Sums of squares for the gap of a qubit chain with a matrix-product ground state

On an infinite chain with the states |0⟩, |1⟩, Ω has amplitudes ⋯A(s₁)A(s₂)⋯, where
A(0) = [[1,1], [1,2]]
A(1) = [[0,0], [2,2]]
In H = Σhᵢ, each h projects 3 adjacent sites on the kernel of their density matrix in Ω. Bound the bulk gap Δ.

All bounds are rounded outwards (lower ones down, upper ones up). The percentage width comes from the printed bounds.

The entries of A(s₁)A(s₂)A(s₃) give the 3-site states that occur in Ω:
(1,1): 5|000⟩ + 6|001⟩ + 4|010⟩ + 4|011⟩
(1,2): 8|000⟩ + 6|001⟩ + 6|010⟩ + 4|011⟩
(2,1): 8|000⟩ + 10|001⟩ + 8|010⟩ + 8|011⟩ + 10|100⟩ + 12|101⟩ + 8|110⟩ + 8|111⟩
(2,2): 13|000⟩ + 10|001⟩ + 12|010⟩ + 8|011⟩ + 16|100⟩ + 12|101⟩ + 12|110⟩ + 8|111⟩
They span 4 of 8 dimensions. Products of length 2 span all 2×2 matrices and 3 sites have exactly 4 zero-energy states. So on any longer stretch those differ only by their end indices, and Ω is the infinite chain's only one. The range of h is the orthogonal complement, spanned by these vectors:
2|101⟩ − 3|111⟩
2|001⟩ − 3|011⟩ + |101⟩ − |111⟩
2|100⟩ + |101⟩ − 3|110⟩ − |111⟩
2|000⟩ + |001⟩ − 3|010⟩ − |011⟩ + |100⟩ + |101⟩ − |110⟩ − |111⟩

The transfer map E(X) = ΣA(s)XA(s)ᵀ is [[1,1,1,1], [1,2,1,2], [1,1,2,2], [5,6,6,8]] on X₁₁,X₁₂,X₂₁,X₂₂. From (x − 1)(x³ − 12x² + 4x − 1) = 0 its top eigenvalue is λ = 11.66, with left eigenvector L = [[1,1.247], [1.247,1.634]] and right R = [[1,1.763], [1.763,7.138]]. The next in modulus is 1, so the correlation length is 0.407.

One site has density matrix [[0.617,0.484], [0.484,0.383]]. A single mode Σₓe^(ikx)(Oₓ − ⟨O⟩)Ω is orthogonal to Ω, so Δ is at most its energy f/S, where f and S are the Fourier sums over all x of ⟨O₀†HOₓ⟩ and of the connected Cₓ = ⟨O₀†Oₓ⟩. Cₓ and S come from unrounded values. Leaving out each O that repeats a bound:
O | ⟨O⟩ | C₀, C₁, C₂ | f | k | S | Δ ≤
|0⟩⟨0| | 0.617 | 0.236, −0.0154, −0.000350 | 0.2417 − 0.08136 cos k + 0.003819 cos 2k | 0 | 0.2048 | 0.802
|0⟩⟨1| | 0.484 | 0.149, 0.0166, 0.00144 | 0.1453 | 0 | 0.1853 | 0.785
|1⟩⟨0| | 0.484 | 0.383, 0.0166, 0.00144 | 0.3937 − 0.03717 cos k + 0.001252 cos 2k | 0 | 0.4191 | 0.854
Optimizing a plane wave of one tensor B that replaces the A's on 1, 2, 3, 4, 5, 6 sites (4, 8, 16, 32, 64, 128 parameters, 0.1 s) gives Δ ≤ 0.783922, 0.783922, 0.783922, 0.783922, 0.783922, 0.783922 at k = 0.

A short certificate, checked exactly, is M = 0.5{h₁,h₂} + 0.5{h₂,h₃} + {h₁,h₃} + 0.05h₁ + 0.11h₂ + 0.06h₃ ≥ 0, with h² = h. The anticommutators have total weight 1 at each distance up to 2, as in H², and farther terms commute and have products ≥ 0. So the translates of M add up to at most H² − 0.78H, and Δ ≥ 0.78.

Lower bounds. Let εₘ be the least nonzero level of m consecutive terms with open ends. Terms more than 2 apart commute, so their products are ≥ 0, and ‖h‖ ≤ 1. Squaring the block and adding its translates, as Knabe did, then gives Δ ≥ (mεₘ − 2²)/(m − 2). Gosset and Mozgunov's weights j(m + 1 − j) on the terms give (16/13)(ε₇ − 31/48) at m = 7. More flexibly, a semidefinite program makes Σᵢⱼhᵢhⱼ/(m − |i − j|) − γΣhᵢ/m + Y⊗1 − 1⊗Y ≥ 0 on the block, where Y acts on the excited states of m − 1 terms, within each class of strings that they connect. Over all translates Y cancels and only distant products are missing, so H² ≥ γH and Δ ≥ γ.
m | largest matrix | εₘ ≥ | Knabe | Gosset–Mozgunov | unknowns in Y | γ | seconds
3 | 32 | 0.8444 | none | none | 78 | 0.783901 | 0.03
4 | 64 | 0.8230 | none | none | – | not run | <0.01
5 | 128 | 0.8112 | 7/375 | none | – | not run | 0.01
6 | 256 | 0.8040 | 0.206 | 0.011 | – | not run | 0.04
7 | 512 | 0.7993 | 0.319 | 0.188 | – | not run | 0.2

What mattered at m = 3. Each version of that inequality is limited by a worst block state (uncertified), whose products at distance 0, 1, … add up to about the best γ, in units of its energy. With Y = 0 it has 24.6, 50.8, 24.6% of its energy on successive terms, whereas Y forces equal shares.
version | products by distance | γ
Y = 0 | 1.000, −0.235, 0.004 | 0.768
full | 1.000, −0.221, 0.005 | 0.783901

So 0.783901 ≤ Δ ≤ 0.783922, a width of 0.0027% of the upper bound. A ring of 14 sites has gap 0.783921 (uncertified).